Partition function of an Ising antiferromagnet on a random graph

Spins σ = ±1 on sites a to l have H = −ΣJσσ′ over 25 bonds.
J = −1: ae, aj, ak, al, bf, bh, bi, bk, bl, cd, cg, ch, ci, de, df, dh, dj, dl, ef, ej, el, fh, fj, gj, hj
Bound ln Z at kT = 2.

Bounds are rounded outwards (lower ones down, upper ones up), and the gaps between them come from the printed numbers.

As a trial state, keep only the tree ak, al, bf, bl, cg, ch, ci, dj, dl, ef, gj. Correlations multiply along it, with t = tanh(1/2) = 0.4621, so the other bonds' J⟨σσ⟩ are: ae via lbf, −t⁴; aj via ld, t³; bh via ldjgc, −t⁶; bi via ldjgc, −t⁶; bk via la, t³; cd via gj, t³; de via lbf, −t⁴; df via lb, t³; dh via jgc, −t⁴; ej via fbld, t⁵; el via fb, t³; fh via bldjgc, t⁷; fj via bld, −t⁴; hj via cg, t³. Gibbs–Bogoliubov adds (6t³ − 4t⁴ + t⁵ − 2t⁶ + t⁷)/T to 12 ln 2 + 11 ln cosh(1/2), so ln Z ≥ 9.846. Retuning the tree's correlations gives 9.931, with al moving most, to −0.66.

If a random tree contains each bond with probability ρ, then H is the mean of tree models with couplings J/ρ, and convexity bounds ln Z from above. With the three trees
ak, al, bi, bk, cd, cg, df, dh, dl, ef, fj
ae, aj, ak, bf, bh, bi, ch, de, el, gj, hj
aj, bh, bk, bl, cd, ch, ci, dj, ej, fh, gj
equally likely, ln Z ≤ 12 ln 2 + (17/3) ln cosh(3/2) + (16/3) ln cosh(3/4) ≤ 14.543. Over all 249,367 spanning trees, ρ is the effective resistance: it runs from about 0.31 on dj to about 0.64 on bi. The unrounded values give 14.421.

Any n sites can hold Σρ ≤ n − 1, and within that limit the best ρ evens out |J|/ρ. Taking the densest part each time, and then contracting it, gives the bonds among a, b, d, e, f, h, j, l, with Σ|J| = 17 for seven tree bonds; then the rest, with Σ|J| = 8 for four tree bonds. So ln Z ≤ 12 ln 2 + 7 ln cosh(17/14) + 4 ln cosh(1) ≤ 14.293, whatever the signs.

Splitting Z by the relative signs of some spins merges them into one, which feels the sum of their fields. Each line bounds one branch's ln Z with its own best ρ, after any constant ΣJσσ′/T among the merged spins.
d = e: field −a − c − 2f − h − 2j − 2l; −1/2 + 11 ln 2 + 6 ln cosh(4/3) + 4 ln cosh(1) ≤ 13.104
d = −e: field a − c − h; 1/2 + 11 ln 2 + 10 ln cosh(9/10) ≤ 11.723
d = e = j: field −2a − c − 3f − g − 2h − 2l; −3/2 + 10 ln 2 + 2 ln cosh(3/2) + 3 ln cosh(4/3) + 4 ln cosh(1) ≤ 11.000
d = e = −j: field −c − f + g − 2l; 1/2 + 10 ln 2 + ln cosh(1) + 6 ln cosh(11/12) + 2 ln cosh(3/4) ≤ 10.613
d = −e = j: field −c − f − g − 2h; 1/2 + 10 ln 2 + 6 ln cosh(1) + 3 ln cosh(2/3) ≤ 10.657
d = −e = −j: field 2a − c + f + g; 1/2 + 10 ln 2 + ln cosh(1) + 8 ln cosh(7/8) ≤ 10.602
d = e = j = h: field −2a − b − 2c − 4f − g − 2l; −5/2 + 9 ln 2 + ln cosh(2) + 3 ln cosh(4/3) + 4 ln cosh(1) ≤ 8.92054
d = e = j = −h: field −2a + b − 2f − g − 2l; −1/2 + 9 ln 2 + 4 ln cosh(5/4) + ln cosh(1) + 3 ln cosh(2/3) ≤ 9.33753
d = e = −j = h: field −b − 2c − 2f + g − 2l; 1/2 + 9 ln 2 + 3 ln cosh(7/6) + 3 ln cosh(1) + 2 ln cosh(3/4) ≤ 10.25442
d = e = −j = −h: field b + g − 2l; 1/2 + 9 ln 2 + 2 ln cosh(1) + 2 ln cosh(3/4) + 3 ln cosh(2/3) + ln cosh(1/2) ≤ 8.86498
d = −e = j = h: field −b − 2c − 2f − g; −1/2 + 9 ln 2 + 5 ln cosh(1) + 3 ln cosh(2/3) ≤ 8.52968
d = −e = j = −h: field b − g; 3/2 + 9 ln 2 + 3 ln cosh(2/3) + 4 ln cosh(5/8) + ln cosh(1/2) ≤ 9.21602
d = −e = −j = h: field 2a − b − 2c + g; 1/2 + 9 ln 2 + 3 ln cosh(1) + 4 ln cosh(7/8) + ln cosh(1/2) ≤ 9.52809
d = −e = −j = −h: field 2a + b + 2f + g; 1/2 + 9 ln 2 + 5 ln cosh(1) + 3 ln cosh(2/3) ≤ 9.52968
The table sums Z over these branches and those of further splits, giving each its own retuned tree for the lower bound. The spins are picked greedily for the upper bound, in an untimed search. Gaps are relative to ln Z − 12 ln 2, which by enumeration is 2.333.
spins merged | ln Z ≥ | ln Z ≤ | gap | time
de | 10.107 | 13.329 | 138% | 0.1 s
dej | 10.247 | 12.119 | 80% | 0.2 s
dejh | 10.410 | 11.482 | 46% | 0.3 s
dejhl | 10.466 | 11.102 | 27% | 0.6 s
dejhlf | 10.479 | 10.990 | 22% | 1 s
dejhlfk | 10.575 | 10.832 | 11% | 1 s
dejhlfki | 10.602 | 10.777 | 7.5% | 2 s

Of twelve rings of 3 bonds, all are frustrated; of 27 rings of 4 bonds, none is frustrated. Enumeration gives the levels −13 (×6), −11 (×46), −9 (×104), −7 (×228), … and ln Z = 10.651. Bethe's choice ρ = 1 gives 11.321, which the bounds already show to be too high. At other temperatures, without branching, ln Z is bounded as follows.
T | tree ≥ | exact | reweighted ≤
8 | 8.40 | 8.49 | 8.76
4 | 8.67 | 8.97 | 10.02
1 | 14.83 | 15.70 | 25.82
1/2 | 27.42 | 27.93 | 50.70